Glauber dynamics of the Ising ferromagnet in a field on the sawtooth chain

Every site of the sawtooth chain (each base site has 2 base bonds and 2 slanted bonds; each tip site has 2 slanted bonds) has a spin + or −. A configuration's weight has a factor 2 per base bond with equal spins, 5/2 per slanted bond with equal spins and 5 per +. At rate 1 each site is redrawn given the rest. Bound the generator's least nonzero decay rate Δ, for all large periodic systems whose length is a multiple of 6 cells.

All bounds and ranges are rounded outwards (lower limits down, upper ones up). The percentage width comes from the printed bounds.

Dobrushin's bound. A one-site difference between two coupled copies heals at rate 1. It spreads to a neighbour no faster than its influence, the total variation by which it changes that neighbour's law. So Δ ≥ 1 − Σ influence. Throughout, outside neighbours are treated as independent, even if shared or adjacent, which only adds cases. A site's law, as one neighbour (the partner) changes, with one row for each value of its odds:
other neighbours | odds +:− without the partner | P(+) if the partner is +, − | influence
base site, base bond (largest only):
base +, slanted +− | 10:1 | 20/21, 5/6 | 5/42
base +, slanted −− | 8:5 | 16/21, 4/9 | 20/63
base −, slanted ++ | 125:8 | 125/129, 125/141 | 500/6063
base −, slanted +− | 5:2 | 5/6, 5/9 | 5/18
base −, slanted −− | 2:5 | 4/9, 1/6 | 5/18
base site, slanted bond (largest only):
base ++, slanted − | 8:1 | 20/21, 16/21 | 4/21
base +−, slanted + | 25:2 | 125/129, 5/6 | 35/258
base +−, slanted − | 2:1 | 5/6, 4/9 | 7/18
base −−, slanted + | 25:8 | 125/141, 5/9 | 140/423
base −−, slanted − | 1:2 | 5/9, 1/6 | 7/18
tip site, slanted bond:
slanted + | 25:2 | 125/129, 5/6 | 35/258
slanted − | 2:1 | 5/6, 4/9 | 7/18
Here weighting base and tip sites 3:2 multiplies each term by the neighbour's weight over the site's, and 1 − max(2·20/63 + (4/3)·7/18, 3·7/18) is −1/6, so it fails.

Pairs. Minus the generator is a sum H of projectors hₓ = 1 − (conditional average over site x), which commute unless adjacent, so H² ≥ H + Σ{h,h′} over bonds. Also {h,h′} ≥ −c(th + h′/t) for any t > 0, with c the two sites' maximal correlation given the rest. The largest distinct values:
bond | their odds without each other | joint weights | c²
base | 8:5, 8:5 | [[64,20], [20,25]] | 1200²/(84·45·84·45) = 400/3969
slanted | 2:1, 2:1 | [[20,4], [4,5]] | 84²/(24·9·24·9) = 49/324
So the largest c on each bond equals the largest influence, and this gains nothing on Dobrushin.

The coefficient of h may depend on the other sites, which h leaves alone. An exact check shows {h,h′} + ah + a′h′ ≥ 0 with these a, listed by the site's odds without its partner, for partner +, −:
base site, base bond: 125:2 → 0.131, −0.01; 125:8 → 0.089, 0.037; 10:1 → 0.23, 0.034; 8:5 → 0.51, 0.122; 5:2 → 0.386, 0.116; 2:5 → 0.519, 0.282
base site, slanted bond: 50:1 → 0.252, −0.137; 8:1 → 0.443, −0.127; 25:2 → 0.344, −0.113; 2:1 → 0.46, 0.063; 25:8 → 0.346, 0.089; 1:2 → 0.445, 0.101
tip site, slanted bond: 25:2 → 0.383, 0.078; 2:1 → 0.688, 0.383
Over its bonds, a site's a add up, for example, to −0.01 + 0.089 + 2·0.344 = 0.767 amid base +−, slanted ++ (base); 0.034 + 0.386 − 0.113 + 0.46 = 0.767 amid base +−, slanted +− (base); 0.122 + 0.519 + 2·0.063 = 0.767 amid base +−, slanted −− (base); 2·0.037 + 2·0.346 = 0.766 amid base −−, slanted ++ (base); 2·0.116 + 0.089 + 0.445 = 0.766 amid base −−, slanted +− (base); 0.078 + 0.688 = 0.766 amid slanted +− (tip); 2·0.383 = 0.766 amid slanted −− (tip). The largest possible sum is 0.767, so Δ ≥ 0.233.

Clusters. A semidefinite program shares the products in H² among the bonds and the connected sets of k sites, so that each set's Σb{h,h′} + Σah is ≥ 0 for every boundary. Then Δ ≥ 1 − Σa, summed over the sets that contain a site.
k | shapes | boundary cases | Δ ≥ (each a constant) | Δ ≥ (each a depends on the neighbours) | unknowns in the latter | seconds
2 | 2 | 33 | fails (≈ −0.16) | 0.235 | 28 | 0.05
3 | 4 | 163 | 0.0432 | 0.405 | 122 | 0.3
4 | 5 | 448 | 0.209 | 0.577 | 230 | 4
Without the positive products of non-neighbours, k = 4 gives 0.391.

Upper bound. Δ ≤ ⟨H²⟩/⟨H⟩ for any test function. Take Σεₓuₓ, with u = 1, −1 on +, − and ε of one sign, of size 2:1 on base and tip sites. With dₓ = hₓuₓ, the ratio is 1 + 2Σ_bonds Re(ε*ε′)⟨dd′⟩/Σ_sites |ε|²⟨d²⟩. Each average lies between its extremes over all boundary conditions of a surrounding patch:
patch | ⟨d²⟩ base | ⟨d²⟩ tip | ⟨dd′⟩ base | ⟨dd′⟩ slanted | Δ ≤
7 sites (0.02 s) | 0.0456 to 0.0829 | 0.13 to 0.142 | −0.00569 to −0.00209 | −0.0132 to −0.0068 | 0.850
10 sites (0.03 s) | 0.046 to 0.0495 | 0.13 to 0.135 | −0.0032 to −0.00211 | −0.00786 to −0.00693 | 0.783
14 sites (0.06 s) | 0.046 to 0.0463 | 0.1306 to 0.1309 | −0.0022 to −0.00213 | −0.007 to −0.00694 | 0.771
20 sites (1 s) | 0.046082 to 0.046088 | 0.130674 to 0.130677 | −0.002133 to −0.002132 | −0.006946 to −0.006944 | 0.770
Per cell, the last is 1 + (−8·0.002132 − 8·0.006944)/(4·0.046088 + 0.130677). So 0.577 ≤ Δ ≤ 0.770, a width of 25% of the upper bound.